Bounds on the magnetization curve of the spin-1/2 Heisenberg antiferromagnet on a 1/4-depleted body-centred cubic lattice, J = (1, 1, 3/4, 1/2)

Spins 1/2 sit on an infinite body-centred cubic lattice with 1/4 of its sites removed. Its 3D cell has six sites (A, B1, B2, C, D1, D2), and B2(1,0,0) is B2 shifted by (1,0,0) cells. Each cell's 16 bonds form four symmetry classes:
class 1, J₁ = 1: B1–B2, B1–B2(1,0,0), B1–B2(0,−1,0), B1–B2(1,−1,0) (making sheets)
class 2, J₂ = 1: A–C, A–C(−1,0,0), A–C(0,1,0), A–C(−1,1,0) (making sheets)
class 3, J₃ = 3/4: B1–D2, B1–D2(1,0,0), B2–D1, B2–D1(1,0,0) (making chains)
class 4, J₄ = 1/2: A–D1(0,0,1), A–D1(1,0,1), A–D2, A–D2(1,0,0) (making one-dimensional strands)
H = Σ J Sᵢ·Sⱼ − h Σ Sᶻᵢ counts each bond once, with ħ = 1. Bound the ground-state energy per site e at every h ≥ 0, and the field h* at which all spins become polarized.

Decimal bounds and ranges are rounded outwards (lower ends down, upper ends up). Gaps and the trial energy's size come from the rounded bounds.

Let c₁, c₂, c₃, c₄ be the mean of ⟨S·S⟩ over each class, and m that of ⟨Sᶻ⟩, which by site letter is m = (1/6)m(A) + (1/3)m(B) + (1/6)m(C) + (1/3)m(D). Then e = (2/3)c₁ + (2/3)c₂ + (1/2)c₃ + (1/3)c₄ − hm. A piece with total spin T has Tᶻ ≤ T, so any rising line under its levels, plotted against T, is an operator inequality in Tᶻ. Averaged over the piece's symmetry copies, it holds for these means in any state. S₁, S₂, … are a piece's spins as listed, and a sum of spins shares its letter with its quantum number.

The bond B1–B2 has levels −3/4, 1/4 at T = 0, 1, so c₁ ≥ max[−3/4, 2m(B) − 3/4].
The bond A–C likewise gives c₂ ≥ max[−3/4, m(A) + m(C) − 3/4].
The bond B1–D2 likewise gives c₃ ≥ max[−3/4, m(B) + m(D) − 3/4].
The bond A–D1(0,0,1) likewise gives c₄ ≥ max[−3/4, m(A) + m(D) − 3/4].
(a) On the complete bipartite graph of 2 + 3 sites {A, A(1,0,0), C, C(0,1,0), D2(1,0,0)}, K = S₁+S₂, L = S₃+S₄+S₅ and T = K+L give K·L = (1/2)T(T+1) − (1/2)L(L+1) − (1/2)K(K+1). Its lowest level for each T is −5/2, −1, 3/2 at T = 1/2, 3/2, 5/2, and Tᶻ averages to 2m(A) + 2m(C) + m(D). So
  4c₂ + 2c₄ ≥ max[−5/2, 3m(A) + 3m(C) + (3/2)m(D) − 13/4, 5m(A) + 5m(C) + (5/2)m(D) − 19/4].
(b) On the six-arm star {B1, B2, D2, B2(1,0,0), B2(0,−1,0), D2(1,0,0), B2(1,−1,0)}, K = S₂+…+S₇ and T = S₁+K give S₁·K = (1/2)T(T+1) − (1/2)K(K+1) − 3/8. Its lowest level for each T is −1, −3/2, −2, 3/2 at T = 1/2, 3/2, 5/2, 7/2, and Tᶻ averages to 5m(B) + 2m(D). So
  4c₁ + 2c₃ ≥ max[−2, (35/2)m(B) + 7m(D) − 43/4].
(c) On the two-arm star {B1, D2, D2(1,0,0)}, K = S₂+S₃ and T = S₁+K give S₁·K = (1/2)T(T+1) − (1/2)K(K+1) − 3/8. Its lowest level for each T is −1, 1/2 at T = 1/2, 3/2, and Tᶻ averages to m(B) + 2m(D). So
  2c₃ ≥ max[−1, (3/2)m(B) + 3m(D) − 7/4].
(d) On the square {B1, B1(1,0,0), B2(1,0,0), B2(1,−1,0)} (opposite corners first), K = S₁+S₂, L = S₃+S₄ and T = K+L give K·L = (1/2)T(T+1) − (1/2)L(L+1) − (1/2)K(K+1). Its lowest level for each T is −2, −1, 1 at T = 0, 1, 2, and Tᶻ averages to 4m(B). So
  4c₁ ≥ max[−2, 4m(B) − 2, 8m(B) − 3].

Minimizing e under these, with c₁ ≤ 1/4, c₂ ≤ 1/4, c₃ ≤ 1/4, c₄ ≤ 1/4, |m(A)| ≤ 1/2, |m(B)| ≤ 1/2, |m(C)| ≤ 1/2 and |m(D)| ≤ 1/2, gives a broken line:
h | optimal c₁, c₂, c₃, c₄ | optimal m(A), m(B), m(C), m(D) | e ≥
0 to 4/5 | −1/4, −1/4, −1/2, −3/4 | −1/4, 1/4, 1/2, 0 | −5/6 − (1/8)h
4/5 to 8/3 | −5/14, −1/4, −2/7, −3/4 | −23/56, 1/7, 1/2, 9/28 | −67/84 − (19/112)h
8/3 to 3 | −5/11, −3/4, −1/11, 1/4 | 1/2, 1/22, −1/2, 1/2 | −101/132 − (2/11)h
3 to 25/8 | −5/11, −1/4, −1/11, 0 | 1/4, 1/22, 1/4, 1/2 | −17/33 − (35/132)h
25/8 to 5 | −1/4, −1/4, 1/16, 0 | 1/4, 1/4, 1/4, 1/2 | −29/96 − (1/3)h
5 to 41/8 | −1/4, 1/4, 1/16, 1/4 | 1/2, 1/4, 1/2, 1/2 | 11/96 − (5/12)h
above 41/8 | 1/4, 1/4, 1/4, 1/4 | 1/2, 1/2, 1/2, 1/2 | 13/24 − (1/2)h
As e is concave in h, and its slope is at least −1/2, only the corners need proof, each by a positive combination of the inequalities. For example:
  h = 0: e = (1/3)(2c₂ + c₄) + (1/3)(2c₁ + c₃) + (1/6)c₃ ≥ −5/12 − 1/3 − 1/12 = −5/6
  h = 3: e = (1/44)(−m(D)) + (1/12)(8c₂ + 4c₄ − 6m(A) − 6m(C) − 3m(D)) + (1/66)(2c₁ + c₃) + (4/33)(4c₃ − 3m(B) − 6m(D)) + (7/11)(c₁ − m(B)) ≥ −1/88 − 13/24 − 1/66 − 14/33 − 7/22 = −173/132
  h = 41/8: e = (1/24)(−m(C)) + (53/96)(−m(D)) + (2/3)(c₁ − 2m(B)) + (1/12)(c₂ − m(A) − m(C)) + (1/24)(c₄ − m(A) − m(D)) + (7/96)(8c₂ + 4c₄ − 10m(A) − 10m(C) − 5m(D)) + (1/8)(4c₃ − 3m(B) − 6m(D)) ≥ −1/48 − 53/192 − 1/2 − 1/16 − 1/32 − 133/192 − 7/16 = −97/48

Trial states give upper bounds. In the cone state the spins have azimuth 0° at A, 0° at B1, 180° at B2, 180° at C, 0° at D1, 180° at D2, advancing by 0°, 0° and 180° per cell along the axes, and one polar angle θ. So e ≤ −(13/24) sin²θ + (13/24) cos²θ − (1/2)h cos θ, which is least at cos θ = (3/13)h, up to 1.
State 1 has all spins up: c₁ = 1/4, c₂ = 1/4, c₃ = 1/4, c₄ = 1/4 and m = 1/2, so e ≤ 13/24 − (1/2)h.

The pieces are added one at a time below. Gaps are relative to 0.541, the size of the trial energy at h = 0. The last column is what the inequalities allow once e is at most the trial energy, before that is rounded.
h | e ≥ from bonds | with (a) | with (b) | with (c) | with (d) | e ≤ | gap | m over its saturated value
0 | −1.625 | −1.292 | −0.875 | −0.834 | −0.834 | −0.541 (cone) | 54% | ≤ 0.52
1 | −1.625 | −1.334 | −0.984 | −0.976 | −0.968 | −0.599 (cone) | 68% | ≤ 0.69
2 | −1.709 | −1.375 | −1.200 | −1.176 | −1.137 | −0.772 (cone) | 67% | ≤ 0.80
3 | −1.875 | −1.542 | −1.417 | −1.386 | −1.311 | −1.060 (cone) | 46% | 0.15 to 0.91
4 | −2.042 | −1.792 | −1.717 | −1.680 | −1.636 | −1.464 (cone) | 32% | 0.33 to 0.99
5 | −2.209 | −2.042 | −2.017 | −1.974 | −1.969 | −1.958 (state 1) | 2.0% | 0.65 to 1.00

Above h = 41/8 the lower bound equals the polarized state's energy, so h* ≤ 41/8. The cone is lower than that state up to h = 13/3. Small tilts εu, with u = 3, 7, −7, −2, 2, −2 on A, B1, B2, C, D1, D2 and reversed with each step along the third axis, do better. As Σ(uᵢ − uⱼ)² is 784, 100, 324 and 100 by class, they change a cell's energy by ε²/2 times hΣSᵢuᵢ² − ΣJSᵢSⱼ(uᵢ − uⱼ)² = (119/2)h − 1177/4, which is negative for h < 1177/238. So 4.945 ≤ h* ≤ 5.125.